The second S level of three bosons on a centre of charge 5, from its neighbours in Z

Three identical spinless bosons of unit mass and charge −1 move around a fixed charge Z = 5. In the continuum and in atomic units, H = Σᵢ(pᵢ²/2 − 5/rᵢ) + Σᵢ<ⱼ 1/rᵢⱼ. The sector S has L = 0 and even parity, with multiplets at E₁ ≤ E₂ ≤ …. Separate calculations give lower bounds on Y = E₁ + E₂ for two other values of the attracting charge Z, and for each two orthonormal trial states whose sums have kinetic energy at most T, ⟨Σ1/rᵢ⟩ at least A and repulsion at most B:
Z | Y ≥ | T | A | B
4 | −31.53353 | 31.53339 | 18.04052 | 9.09531
6 | −78.11180 | 78.11161 | 28.53815 | 15.00570
For Z = 5 it's also known that −28.93734 ≤ E₁ ≤ −28.91865.
What do these prove about E₂ at Z = 5, with no new integrals?

Bounds are rounded outwards (lower ones down, upper ones up), with square roots rounded up and Y/Z² down. Gaps come from the printed bounds.

E₂ isn't a minimum over states, but by Ky Fan's principle Y is a minimum over orthonormal pairs (in one component of each multiplet), so each row gives an upper bound T − 5A + B. Shrinking all lengths by s makes that s²T − s(5A − B), whose least value is −(5A − B)²/(4T).
From Z = 4: 5A − B = 81.10729, so Y ≤ −49.57390 as it stands, and Y ≤ −52.15418 at s ≈ 1.2861.
From Z = 6: 5A − B = 127.68505, so Y ≤ −49.57344 as it stands, and Y ≤ −52.18005 at s ≈ 0.8173.

Without repulsion the sector begins with 1s³ at −37.5; 1s²2s at −28.125, so Y ≥ −(21/8)Z² ≥ −65.625. Gaps below are measured from −52.18005, relative to the 13.44495 between these two.

1. In lengths 1/Z, H/Z² has a unit attracting charge and a positive repulsion of strength 1/Z. So Y/Z² can only rise as Z falls, and Y ≥ (5/6)² × (−78.11180) ≥ −54.24431, a gap of 15%.
2. A minimum of linear functions of Z is concave, and lies above its chords. As 5 = (1/2)·4 + (1/2)·6, Y ≥ (1/2)(−31.53353) + (1/2)(−78.11180) ≥ −54.82267, a gap of 20%. Even −(21/8)Z² alone would lose (21/8) × 1 × 1 = 2.63 to this chord, against the 2.64 lost here.
3. Likewise Y/Z² is concave in 1/Z. As 1/5 = (2/5)/4 + (3/5)/6, Y ≥ 25[(2/5)(−1.97084563) + (3/5)(−2.16977223)] ≥ −52.25504, a gap of 0.56%.
4. By the dilation above, √(−Y) is a maximum of the linear functions (ZA − B)/(2√T), so it's convex in Z. Then √(−Y) ≤ (1/2) × 5.6154724 + (1/2) × 8.8380881, and Y ≥ −52.22636, a gap of 0.34%.
5. Its slope never exceeds the limit √(21/8), so Z = 4 alone gives √(−Y) ≤ 5.6154724 + 1 × 1.6201852, and Y ≥ −52.35475, a gap of 1.3%.

Thus −52.22636 ≤ Y ≤ −52.18005, by step 4. Subtracting the opposite bounds on E₁ gives −23.30771 ≤ E₂ ≤ −23.24271, and E₂ − E₁ ≥ 5.61094. Uncertified, an interpolation of separate variational energies at Z = 4, 6, 10 and 18 gives Y ≈ −52.19808, and step 4 with those energies as inputs gives −52.22619. So of the gap of 0.04631, about 0.01803 is in the borrowed trial states, 0.02811 in the chord and 0.00017 in the given lower bounds.